Consistent marginals for the spin-1 Heisenberg J₁–J₂ chain with a field along z

Each site n ∈ ℤ has a spin Sₙ of length 1 (ħ = 1), and

H = Σₙ [Sₙ·Sₙ₊₁ + 2 Sₙ·Sₙ₊₂ − Sᶻₙ].

Bound the ground-state energy per site, e, by requiring a cluster's density matrix to look translation invariant.

Gaps and percentages come from the printed, rounded numbers, unless stated otherwise.

On S₁…S₅, sharing each term equally among its copies gives

K = (1/4) (S₁·S₂ + S₂·S₃ + S₃·S₄ + S₄·S₅) + (2/3) (S₁·S₃ + S₂·S₄ + S₃·S₅) − (1/5) (Sᶻ₁ + Sᶻ₂ + Sᶻ₃ + Sᶻ₄ + Sᶻ₅),

whose translates add up to H. The lowest sectors of K begin at −3.193 for total Sᶻ = −1 (45 states), −3.393 for 0 (51) and −3.593 for 1 (45). So e ≥ −3.593 (bounds are verified and rounded outwards). Averaged over translations, the true state has the same reduced density matrix (marginal) on S₁…S₄ and S₂…S₅, and minimizing ⟨K⟩ under that condition raises the bound to −3.076. To see what matters, each row below requires one more operator to have the same mean on all its copies in the cluster. Each was picked for its gain and simplicity, from up to 13 tried at that step.

operator | copies' means in the previous optimal density matrix | e ≥ | part of the full gain so far | lost if only this row is dropped (from unrounded values)
Sₙ·Sₙ₊₂ | −1.47, −1.96, −1.47 | −3.339 | 49% | 47%
Sᶻₙ | 0.71, 0.24, −0.51, 0.24, 0.71 | −3.218 | 73% | 38%
Sₙ·Sₙ₊₁ | −0.85, 0.26, 0.26, −0.85 | −3.108 | 94% | 9%
(Sₙ·Sₙ₊₁)² | 1.24, 1.34, 1.34, 1.24 | −3.101 | 95% | 2%
(Sᶻₙ)² | 0.53, 0.81, 0.63, 0.81, 0.53 | −3.097 | 96% | 0.7%

The multipliers of these conditions add terms that cancel between translates. Rounded, they give the certificate

K′ = 0.17 S₁·S₂ + 0.33 S₂·S₃ + 0.33 S₃·S₄ + 0.17 S₄·S₅ + 0.99 S₁·S₃ + 0.02 S₂·S₄ + 0.99 S₃·S₅ − 0.19 Sᶻ₁ − 0.03 Sᶻ₂ − 0.56 Sᶻ₃ − 0.03 Sᶻ₄ − 0.19 Sᶻ₅ − 0.05 (S₁·S₂)² + 0.05 (S₂·S₃)² + 0.05 (S₃·S₄)² − 0.05 (S₄·S₅)² − 0.02 (Sᶻ₁)² + 0.04 (Sᶻ₃)² − 0.02 (Sᶻ₅)².

The lowest sectors of K′ begin at −3.099 for total Sᶻ = −1, −3.104 for 0 and −3.100 for 1. So e ≥ −3.104. The last row's −3.097 uses the multipliers before rounding, and the full −3.076 uses all the conditions, in separate certificates.

Matrix-product states of bond dimension χ give e ≤ −2.414 (χ = 2), −2.756 (χ = 4), −2.795 (χ = 8), −2.825 (χ = 16) and −2.848 (χ = 32). The best product state found has −2.112, so the correlation energy is about 0.736. The table's three lower bounds impose no condition, equal means for the terms of H, and equal marginals. The gap from the third to −2.848 is given relative to the correlation energy.

cluster | states | no condition | terms of H | marginals | gap | time
S₁S₂S₃ | 27 | −13/3 | −4 | −4 | 157% | 0.2 s
S₁…S₄ | 81 | −4.094 | −4 | −4 | 157% | 0.04 s
S₁…S₅ | 243 | −3.593 | −3.108 | −3.076 | 31% | 0.2 s

Hence −3.076 ≤ e ≤ −2.848. The lower bound comes from the marginals on S₁…S₅, by a separate certificate that is not printed. On S₁…S₅, operators outside H close 12% of the gap left at −3.108.

uncertified mean | optimum on 5 spins | trial state
Sₙ·Sₙ₊₁ | −0.119 | −0.110
Sₙ·Sₙ₊₂ | −1.456 | −1.369
Sᶻₙ | 0.044 | 0.001
(Sₙ·Sₙ₊₁)² | 1.368 | 1.379
(Sᶻₙ)² | 0.658 | 0.666

The optimum has entropy 3.39 bits on S₁…S₅ but 3.70 on S₁…S₄, a drop that no translation-invariant state can have.

With coefficient g on O = Sᶻₙ, equal marginals within S₁…S₅ and freshly optimized trial states with χ ≤ 16 give:

g | e ≥ | e ≤ | product state | gap | ⟨O⟩ at the optimum | in the trial state
−0.25 | −3.057 | −2.813 | −2.066 | 33% | 0.010 | 0.0004
−0.5 | −3.060 | −2.814 | −2.075 | 33% | 0.020 | 0.012
−1 | −3.076 | −2.827 | −2.112 | 35% | 0.044 | 0.042
−1.5 | −3.106 | −2.859 | −2.174 | 36% | 0.078 | 0.086
−2 | −3.157 | −2.912 | −2.260 | 38% | 0.126 | 0.129